Foreseeing from small pieces where a 2-RDM bound needs help: 6 electrons in 7 orbitals of methylketene with its C3–O bond stretched to 2.15 Å

Methylketene (C₃H₄O, SMILES CC=C=O, with its heavy atoms numbered from the left), with its C3–O bond stretched from 1.17 to 2.15 Å. Its heavy atoms lie in the xy plane. Bond lengths in Å: C2–C3 1.29; C2–H8 1.08. We keep 6 electrons in 7 localized RHF/6-31G* orbitals, and freeze the other 24. Filled in the mean field: 1 = σ(C2–C3), 2 = σ(C2–H8), 3 = πz(C2–C3). Empty: 4 = p(C3), 5 = πz*(C2–C3), 6 = σ*(C2–H8), 7 = σ*(C2–C3).

H = Σ h_pq E_pq + ½ Σ (pq|rs)(E_pq E_rs − δ_qr E_ps), where E_pq = a_p†a_q + b_p†b_q, and a and b annihilate up and down electrons. Our bounds are for this finite model, defined by these rounded integrals, with h_pq = h_qp, (pq|rs) = (qp|rs) = (rs|pq) and all others zero. Repulsion integrals under 10 were replaced by their mean field. All energies are in millihartree.
h11 = −3617, h22 = −3000, h33 = −2669, h44 = −2308, h55 = −2380, h66 = −2081, h77 = −2169, h12 = −134, h16 = −53, h17 = −145, h24 = 46, h26 = −339, h27 = −85, h35 = −191, h46 = −59, h47 = 16, h67 = −41
(11|11) = 792, (11|22) = 427, (11|33) = 542, (11|44) = 527, (11|55) = 528, (11|66) = 429, (11|77) = 700, (22|22) = 682, (22|33) = 385, (22|44) = 306, (22|55) = 405, (22|66) = 640, (22|77) = 439, (33|33) = 474, (33|44) = 435, (33|55) = 476, (33|66) = 378, (33|77) = 518, (44|44) = 607, (44|55) = 455, (44|66) = 295, (44|77) = 522, (55|55) = 506, (55|66) = 398, (55|77) = 533, (66|66) = 654, (66|77) = 441, (77|77) = 679
(12|12) = 19, (13|13) = 73, (14|14) = 38, (15|15) = 24, (16|16) = 20, (17|17) = 141, (23|23) = 18, (24|24) = 21, (25|25) = 24, (26|26) = 154, (27|27) = 21, (34|34) = 15, (35|35) = 137, (36|36) = 12, (37|37) = 30, (45|45) = 18, (47|47) = 36, (56|56) = 18, (57|57) = 42, (67|67) = 22
(11|24) = 18, (11|26) = 107, (11|27) = 31, (11|46) = −16, (22|12) = 28, (22|16) = 26, (22|17) = 78, (22|24) = −69, (22|35) = 105, (22|47) = −11, (33|26) = 78, (33|27) = 17, (33|46) = −14, (44|17) = −100, (44|24) = 46, (44|26) = 46, (44|27) = 25, (44|35) = −104, (44|46) = −10, (55|26) = 88, (55|27) = 14, (55|46) = −19, (66|12) = 19, (66|16) = 19, (66|17) = 88, (66|24) = −63, (66|26) = −12, (66|35) = 107, (77|24) = 10, (77|26) = 111, (77|27) = 22, (77|46) = −22
(12|14) = 14, (12|16) = 18, (12|17) = 12, (12|27) = 11, (12|35) = 11, (12|47) = −15, (12|67) = 14, (13|23) = 12, (13|25) = 18, (13|56) = 12, (13|57) = 50, (14|47) = −34, (15|37) = 27, (16|27) = 11, (16|47) = −11, (16|67) = 18, (17|24) = −32, (17|26) = 37, (17|27) = −10, (17|35) = 105, (17|46) = −10, (23|25) = 19, (23|36) = 12, (23|56) = 15, (24|35) = −35, (25|36) = 14, (25|56) = 18, (25|57) = 12, (26|35) = 37, (26|46) = −27, (26|67) = −10, (27|35) = −11, (27|67) = 17, (34|45) = −14, (36|56) = 14

We want to raise a lower bound on the energy E of the lowest singlet. In a large molecule, trying every condition would be too slow. Can small pieces of it, as in the method of increments, tell us which to add? The variational 2-RDM (two-electron reduced density matrix) lower bound, or bootstrap, is a semidefinite program. Its unknowns are the one- and two-body moments (expectation values), and it minimizes ⟨H⟩ under conditions that the true state meets. The moments that it finds, the minimizer, need not be those of any state. They can be taken real, and averaged over spin rotations and the changes of orbitals' signs that leave H unchanged. We start with the sum rules ⟨N⟩ = 6, ⟨E_pq N⟩ = 6⟨E_pq⟩ and ⟨S²⟩ = 0, and with ⟨O†O⟩ ≥ 0 for every O that removes two electrons (the P condition), adds two (Q) or moves one (G). At each step we try several further conditions, and keep the cheapest that gains at least two thirds as much as the best.

For orbital 1, say, n1 = E11, m1 = 2 − n1, S1 is its spin, and z1, s1 and d1 project on zero, single and double occupation. A configuration lists the number of electrons in each orbital. The upper bound comes from a truncated configuration-interaction (CI) trial state, here multireference CISD (up to two electrons moved from 2220000, 2200200 or 2020020), at −11496.312. Its main configurations, with their weights rounded down, are 2220000 95.1%, 2200200 2.5%, 2020020 0.68%, 1210101 0.63%, 2111100 0.25%, 0220002 0.19%. We build several such states with the help of full CI, which is affordable here, and pick one with a small error. Full CI also guides the search, by showing how much is left to gain. Numbers are computed in floating point unless they are called proved. Proved bounds are rounded outwards. Unproved energies and gains can be off by 1 in their last digit, as we round them so that they add up. Working uses the printed numbers, an expectation value given without working uses the unrounded moments, and a 0 may be a small number rounded.

We group each empty orbital with the filled one with which it has the largest exchange integral (pq|pq), which gives {1,4,7}, {2,6} and {3,5}. A piece is a few of these groups, with the other orbitals frozen at their mean-field occupations. P, Q and G are exact for two electrons or two holes, so the error starts with pairs of groups. We compare them with the lowest singlet of each such piece that has two to four empty orbitals.
piece | filled orbitals | largest integral that excites both | gap
{1,2,4,6,7} | σ(C2–C3) and σ(C2–H8) | (17|26) = 37 | 0.898
{1,3,4,5,7} | σ(C2–C3) and πz(C2–C3) | (17|35) = 105 | 1.432
{2,3,5,6} | σ(C2–H8) and πz(C2–C3) | (26|35) = 37 | 1.481
If these errors simply added, the whole bound's would be 3.811.

Step 1. P, Q and G give −11502.772, which leaves a gap of 6.460. We show a few of the moments, rounded, in units of 10⁻⁴. We mostly pick ones that differ a lot from the trial state's, or that a test below depends on.
moment | meaning | trial state | minimizer
d6 | σ*(C2–H8) doubly occupied | 73 | 92
m3 | holes in πz(C2–C3) | 626 | 765
n4 | electrons in p(C3) | 62 | 136
z1 | σ(C2–C3) empty | 27 | 48
S1·S3 | spin correlation of σ(C2–C3) and πz(C2–C3) | −30 | −47
S1·S6 | spin correlation of σ(C2–C3) and σ*(C2–H8) | 1 | 12
E51E73 | electrons from σ(C2–C3) to πz*(C2–C3) and from πz(C2–C3) to σ*(C2–C3) | 60 | −233
Against the trial state, the minimizer changes the terms of H that move no electrons by +9.55. Among the others, it saves most on moving two electrons from σ(C2–C3) and πz(C2–C3) to πz*(C2–C3) and σ*(C2–C3) (−2.84), then a pair from σ(C2–H8) to σ*(C2–H8) (−2.73), then two electrons from σ(C2–H8) and πz(C2–C3) to p(C3) and πz*(C2–C3) (−2.21).
With K = n4 + n5 + n6 + n7 electrons excited, ⟨K(K − 1)⟩/⟨K⟩ would be 1 for double excitations alone. It is 1.04 in the trial state and 1.55 in the minimizer, whose excitations come in larger bunches.

To find the numbered tests, we scan thousands of simple inequalities at the minimizer, and pick a few that it breaks, favouring short ones with a large estimated gain.

(1) The spin of σ(C2–C3) can couple to σ*(C2–H8) only while that holds one electron, and S1·S6 is −¾ in a singlet and ¼ in a triplet. So S1·S6 ≤ ¼ s6.
⟨¼ s6 − S1·S6⟩ = ¼(16) − 12 = −8, which is impossible. The trial state gives 4.2.

(2) The spin of σ(C2–C3) can't pair fully with πz(C2–C3) and σ*(C2–C3) at once. They have spin j ≤ 1, and its product with a spin ½ is at least −(j + 1)/2. So S1·(S3 + S7) ≥ −s1.
⟨s1 + S1·S3 + S1·S7⟩ = 67 + (−47) + (−40) = −20, which is impossible. The trial state gives 6.1.

Erdahl's T1 condition is ⟨O†O + OO†⟩ ≥ 0 for any sum O of products of three annihilators. The three-body terms cancel. T2 is like T1, but for products of a creator followed by two annihilators. Braces limit O to some orbitals. Doublet or quartet limits O to that spin.
A condition's cost is its number of Lagrange multipliers: one for an equation or inequality, and r(r + 1)/2 for each spin block with r rows, which makes 3724 for P, Q and G. Its gain is the rise in the bound when we add it and solve again. Its gain in its piece is defined in the same way, for the piece made of its own orbitals, with the conditions kept so far that lie there.
condition | cost | gain in its piece | gain
T1 on {2,3,5,6} | 220 | 1.447 | 0.338
quartet T2 on {2,3,5,6} | 300 | 1.447 | 0.445
T1 on {1,2,4,6,7} | 875 | 0.803 | 1.032
T1 on {1,3,4,5,7} | 875 | 1.046 | 0.526
quartet T2 on {1,2,4,6,7} | 1275 | 0.855 | 0.823
quartet T2 on {1,3,4,5,7} | 1275 | 1.195 | 0.838
We keep T1 on {1,2,4,6,7}, and the gap falls to 5.428.

Step 2.
moment | meaning | trial state | minimizer
z1 | σ(C2–C3) empty | 27 | 47
m2m3 | holes in σ(C2–H8) times holes in πz(C2–C3) | 54 | 186
m3n6 | holes in πz(C2–C3) times electrons in σ*(C2–H8) | 25 | 152
S1·S5 | spin correlation of σ(C2–C3) and πz*(C2–C3) | 16 | 29
E42E53 | electrons from σ(C2–H8) to p(C3) and from πz(C2–C3) to πz*(C2–C3) | 995 | 1300
⟨K(K − 1)⟩/⟨K⟩ is 1.46, against 1.04 in the trial state.

The negative eigenvalues of the whole T1 matrix, over spin orbitals, add up to −792 in those units, with most weight on products of the orbitals 256 (18%), 236 (12%), 137 (10%) and 134 (7%). Those of T2 add up to −4280, led by 3†26 (3%), 2†25 (3%), 2†23 (3%) and 5†26 (3%).

(3) W = 2 S1·S7 + S1·S3 vanishes unless σ(C2–C3) has an unpaired electron. If only orbital 7 has one too, W ≥ −3/2, and if only 3 has, W ≥ −¾. If both have, W is ¾ in the quartet and −¾ ± ½√3 in the doublets. So, rounding down, W ≥ −(13/8) s1.
⟨(13/8) s1 + 2 S1·S7 + S1·S3⟩ = (13/8)(58) + 2(−42) + (−33) = −22.75, which is impossible. The trial state gives 13.2.

(4) The spin of πz*(C2–C3) can couple to σ(C2–C3) only while that holds one electron. So S1·S5 ≤ ¼ s1.
⟨¼ s1 − S1·S5⟩ = ¼(58) − 29 = −14.5, which is impossible. The trial state gives 3.3.

condition | cost | gain in its piece | gain
T1 on {2,3,5,6} | 220 | 1.447 | 0.721
quartet T2 on {2,3,5,6} | 300 | 1.447 | 0.617
T1 on {1,3,4,5,7} | 875 | 1.046 | 0.589
quartet T2 on {1,2,4,6,7} | 1275 | 0.059 | 0.584
quartet T2 on {1,3,4,5,7} | 1275 | 1.195 | 0.681
The last addition has raised the gain of T1 on {2,3,5,6} from 0.338 to 0.721. We keep T1 on {2,3,5,6}, and the gap falls to 4.707.

Step 3.
moment | meaning | trial state | minimizer
n4 | electrons in p(C3) | 62 | 126
z1 | σ(C2–C3) empty | 27 | 46
m2m3 | holes in σ(C2–H8) times holes in πz(C2–C3) | 54 | 190
S1·S5 | spin correlation of σ(C2–C3) and πz*(C2–C3) | 16 | 27
E42E53 | electrons from σ(C2–H8) to p(C3) and from πz(C2–C3) to πz*(C2–C3) | 995 | 1292
⟨K(K − 1)⟩/⟨K⟩ is 1.43, against 1.04 in the trial state.

(5) W = 3 S1·S7 − 5 S1·S5 vanishes unless σ(C2–C3) has an unpaired electron. If only orbital 7 has one too, W ≥ −9/4, and if only 5 has, W ≥ −5/4. If both have, W is −½ in the quartet and −3 or 4 in the doublets. So W ≥ −3 s1.
⟨3 s1 + 3 S1·S7 − 5 S1·S5⟩ = 3(61) + 3(−42) − 5(27) = −78, which is impossible. The trial state gives 28.6.

We can ask that a few orbitals have a positive reduced density matrix, with only the electron numbers and spins that the other orbitals can complete. Its higher moments are new unknowns, shared with any other condition on those orbitals.
condition | cost | gain in its piece | gain
T1 on {1,3,4,5,7} | 875 | 1.046 | 0.517
density matrix of {2,3,5,6} | 902 | 0.035 | 0.553
quartet T2 on {1,2,4,6,7} | 1275 | 0.059 | 0.382
quartet T2 on {1,3,4,5,7} | 1275 | 1.195 | 0.658
We keep T1 on {1,3,4,5,7}, and the gap falls to 4.190.

Step 4.
moment | meaning | trial state | minimizer
d7 | σ*(C2–C3) doubly occupied | 24 | 31
n4 | electrons in p(C3) | 62 | 125
m2m3 | holes in σ(C2–H8) times holes in πz(C2–C3) | 54 | 180
S5·S7 | spin correlation of πz*(C2–C3) and σ*(C2–C3) | −30 | −36
E42E53 | electrons from σ(C2–H8) to p(C3) and from πz(C2–C3) to πz*(C2–C3) | 995 | 1317
Against the trial state, the minimizer changes the terms of H that move no electrons by +7.46. Among the others, it saves most on moving two electrons from σ(C2–H8) and πz(C2–C3) to p(C3) and πz*(C2–C3) (−2.26), then a pair from σ(C2–C3) to σ*(C2–C3) (−1.20), then two electrons from σ(C2–C3) and πz(C2–C3) to πz*(C2–C3) and σ*(C2–C3) (−1.16).
⟨K(K − 1)⟩/⟨K⟩ is 1.40, against 1.04 in the trial state.

The negative eigenvalues of T1 add up to −547, led by 256 (15%), 134 (8%), 236 (7%) and 126 (5%). Those of T2 add up to −2851, led by 3†26 (4%), 2†25 (4%), 2†23 (3%) and 5†26 (3%).

(6) The spin of σ*(C2–C3) can't pair fully with σ(C2–C3) and πz*(C2–C3) at once. They have spin j ≤ 1. So S7·(S1 + S5) ≥ −s7.
⟨s7 + S1·S7 + S5·S7⟩ = 73 + (−42) + (−36) = −5, which is impossible. The trial state gives 5.6.

T2′ extends T2 by letting each of its two squares add its own single annihilators, on any of the same orbitals, to O.
condition | cost | gain in its piece | gain
density matrix of {2,3,5,6} | 902 | 0.035 | 0.465
quartet T2 on {1,2,4,6,7} | 1275 | 0.059 | 0.257
quartet T2 on {1,3,4,5,7} | 1275 | 0.166 | 0.303
T2′ on {1,2,4,6,7} | 10455 | 0.093 | 0.971
We keep T2′ on {1,2,4,6,7}, and the gap falls to 3.219.

Step 5.
moment | meaning | trial state | minimizer
d7 | σ*(C2–C3) doubly occupied | 24 | 29
n4 | electrons in p(C3) | 62 | 109
m2m3 | holes in σ(C2–H8) times holes in πz(C2–C3) | 54 | 160
S3·S7 | spin correlation of πz(C2–C3) and σ*(C2–C3) | 16 | 21
E42E53 | electrons from σ(C2–H8) to p(C3) and from πz(C2–C3) to πz*(C2–C3) | 995 | 1208
⟨K(K − 1)⟩/⟨K⟩ is 1.30, against 1.04 in the trial state.

(7) The spin of πz(C2–C3) can couple to σ*(C2–C3) only while that holds one electron. So S3·S7 ≤ ¼ s7.
⟨¼ s7 − S3·S7⟩ = ¼(75) − 21 = −2.25, which is impossible. The trial state gives 3.1.

condition | cost | gain in its piece | gain
density matrix of {2,3,5,6} | 902 | 0.035 | 0.357
quartet T2 on {1,2,4,6,7} | 1275 | 0.000 | 0.000
quartet T2 on {1,3,4,5,7} | 1275 | 0.166 | 0.066
The last addition has cut the gain of quartet T2 on {1,2,4,6,7} from 0.257 to 0.000. We keep the density matrix of {2,3,5,6}, and the gap falls to 2.862.

Step 6.
moment | meaning | trial state | minimizer
m3 | holes in πz(C2–C3) | 626 | 689
n4 | electrons in p(C3) | 62 | 100
m3n4 | holes in πz(C2–C3) times electrons in p(C3) | 40 | 102
E71² | a pair from σ(C2–C3) to σ*(C2–C3) | −914 | −986
E42E53 | electrons from σ(C2–H8) to p(C3) and from πz(C2–C3) to πz*(C2–C3) | 995 | 1179
⟨K(K − 1)⟩/⟨K⟩ is 1.21, against 1.04 in the trial state.

The negative eigenvalues of T1 add up to −251, led by 256 (13%), 126 (8%), 134 (6%) and 235 (5%). Those of T2 add up to −1279, led by 3†26 (4%), 5†35 (4%), 3†35 (3%) and 2†25 (3%).

condition | cost | gain in its piece | gain
quartet T2 on {2,3,5,6} | 300 | 0.000 | 0.000
quartet T2 on {1,2,4,6,7} | 1275 | 0.000 | 0.000
quartet T2 on {1,3,4,5,7} | 1275 | 0.166 | 0.101
T2′ on {1,3,4,5,7} | 10455 | 0.382 | 0.323
We keep T2′ on {1,3,4,5,7}, and the gap falls to 2.539.

At three of the six steps, a condition with the largest gain in its piece also gained most in the whole. But at one of those steps it shared that largest gain with one that did worse in the whole. These six additions cost 23782. Leaving out each addition in turn would lose 0.006, 0.000, 0.000, 0.681, 0.422 and 0.323. So T1 on {1,3,4,5,7}, for one, could now be dropped. For comparison, P, Q and G would leave 2.398 with all of T1 at a cost of 6958, or 0.485 with all of T2′ at a cost of 74781.

For the conditions that we kept, the Lagrange multipliers write H as a constant plus terms with nonnegative expectation values (a sum-of-squares certificate, too long to print). Rounding them and the trial state, checking in exact arithmetic and rounding the result outwards proves −11498.852 ≤ E ≤ −11496.312.
Evaluating the certificate in the trial state shows where the remaining gap is, rounded so as to add up: 0.232 in P, 0.082 in Q, 1.182 in G, 0.043 in T1 on {1,2,4,6,7}, 0.478 in T2′ on {1,2,4,6,7}, 0.225 in the density matrix of {2,3,5,6} and 0.297 in T2′ on {1,3,4,5,7}. The other conditions have under 0.001 each. Full CI gives −11496.629, so 0.317 of the gap is the trial state's own error.